Bounds on the magnetization of the extended Hubbard model on the diamond chain at n = 1

Spin-½ electrons move on an infinite one-dimensional lattice with sites A, B and C in each cell. Each cell's bonds, with the far end's cell offset in brackets, are A–B, A–C, B–A(1), C–A(1). Coordination numbers are 4 for A, and 2 for B and C.

  H = Σ_bonds [−t T_ij + V q_i q_j] + Σ_sites (U/2) q_i²,

with T_ij = Σ_σ (c†_iσ c_jσ + h.c.) and q_i = n_i − 1. Here t = 1, V = 3 and U = 6. There is n = 1 electron per site. Let m be twice the total Sᶻ per site, and e(m) the lowest energy per site at that m. How large can m be in a ground state, with and without a field term −b m?

Bounds are rounded outwards (lower ones down, upper ones up), the lines' intercepts down and trial values Φ up; a tiny safety margin can shift even round values. Percentages come from the printed numbers, and the percentage of saturation is rounded up.

Lower bounds come from Anderson's argument. In a symmetry-averaged state equivalent terms have equal means, so one cell of H − 2bSᶻ has the same mean as any cluster operator h with the same total coefficient for each type of term. That mean is at least the lowest level of h over all particle numbers. The equivalent sites are B ~ C. The coefficients are optimized on the sites A0 B0 C0 A1, and then on A0 B0 C0 A1 B1 C1 A2 B2, there with T_ij and S_i·S_j allowed on further pairs (S_i the spin at i), in 38 s a point. Sites are named by position, so B1 is site B of cell 1. Upper bounds are from matrix-product states of bond dimension up to 56. The gap between the two is given relative to the energy 0.694 that the lowest trial state gains over uncorrelated sites, filled at random so as to minimize just the on-site terms. These have energy 0.

At m = 1/9, with sites numbered from 1 as listed, the coefficients on four sites, at b = 1.247, round to
  h = −4(T_12 + T_13 + T_24 + T_34)/4 + 3(q_1² + q_4²)/2 + 6(q_2² + q_3²)/2 + 12(q_1 q_2 + q_1 q_3 + q_2 q_4 + q_3 q_4)/4 − 2.494(Sᶻ_1 + Sᶻ_4)/2 − 4.988(Sᶻ_2 + Sᶻ_3)/2.
With 0, 1, 2, … electrons the lowest levels are about 21.00, 9.55, −0.18, −3.73, −4.630, −3.73, −0.18, 9.55, 21.00. The proved minimum gives e ≥ [−4.6303 + 1.247 × 1/3]/3 ≥ −1.405.

At m = 7/9, the coefficients on four sites, at b = 1.91, round to
  h = −4(T_12 + T_13 + T_24 + T_34)/4 + 3(q_1² + q_4²)/2 + 6(q_2² + q_3²)/2 + 12(q_1 q_2 + q_1 q_3 + q_2 q_4 + q_3 q_4)/4 − 3.82(Sᶻ_1 + Sᶻ_4)/2 − 7.64(Sᶻ_2 + Sᶻ_3)/2.
The levels are about 21.00, 8.97, −1.47, −4.48, −5.730, −4.48, −1.47, 8.97, 21.00. The proved minimum gives e ≥ [−5.7301 + 1.91 × 7/3]/3 ≥ −0.425.

The table's other lower bounds, including all those on 8 sites, come from separate certificates that are not shown. Unless stated otherwise, what follows uses the better lower bound in each row. Full polarization is m = 1. Each certificate holds at every m, as a line of slope b below e(m).
m | lower bound, 4 sites | lower bound, 8 sites | upper bound | gap | the better bound's line
0 | −1.539 | −1.284 | −0.691 | 85% | −1.284 − 0.001m
1/9 | −1.405 | −1.170 | −0.691 | 69% | −1.299 + 1.155m
1/3 | −1.128 | −0.900 | −0.694 | 30% | −1.316 + 1.247m
5/9 | −0.849 | −0.620 | −0.559 | 8.8% | −1.334 + 1.284m
2/3 | −0.637 | −0.474 | −0.441 | 4.8% | −1.381 + 1.36m
7/9 | −0.425 | −0.318 | −0.303 | 2.2% | −1.43 + 1.429m
The fully polarized state is a single product state, with e(1) = 0 exactly.

Without a field, no line may lie above a trial energy at the ground state's m. Here the state with m = 1/3 reaches −0.694, so m ≤ (−0.694 + 1.334)/1.284 ≤ 0.50. That is 50% of saturation at most. By convexity and spin reversal e(0) is the minimum, so full polarization costs at least 0.000 + 0.694 = 0.694 and at most 0.000 + 1.284 = 1.284 per site. To beat the state with m = 7/9, saturation needs b ≥ (0.000 + 0.303)/(2/9) ≥ 1.363.

In a field, m minimizes e − bm. A line a + sm and a trial value Φ of e − bm then require a + (s − b)m ≤ Φ.
  At b = 0.3 the state with m = 1/3 reaches −0.794, so m ≤ (−0.794 + 1.334)/(1.284 − 0.3) ≤ 0.55.
  At b = 0.6 the state with m = 1/3 reaches −0.894, so m ≤ (−0.894 + 1.381)/(1.36 − 0.6) ≤ 0.65.
  At b = 0.9 the state with m = 5/9 reaches −1.059, so m ≤ (−1.059 + 1.381)/(1.36 − 0.9) ≤ 0.70.
  At b = 1.1 the state with m = 2/3 reaches −1.174, so m ≤ (−1.174 + 1.430)/(1.429 − 1.1) ≤ 0.78.

Convexity also brackets the field that holds a given m between chords (lower limits under 0.01 are left out):
  m = 1/9: b ≤ (−0.303 + 1.170)/(2/3) ≤ 1.31
  m = 1/3: b ≤ (−0.303 + 0.900)/(4/9) ≤ 1.35
  m = 5/9: b ≥ (−0.620 + 0.694)/(2/9) ≥ 0.33 and b ≤ (0.000 + 0.620)/(4/9) ≤ 1.40
  m = 2/3: b ≥ (−0.474 + 0.559)/(1/9) ≥ 0.76 and b ≤ (0.000 + 0.474)/(1/3) ≤ 1.43
  m = 7/9: b ≥ (−0.318 + 0.441)/(1/9) ≥ 1.10 and b ≤ (0.000 + 0.318)/(2/9) ≤ 1.44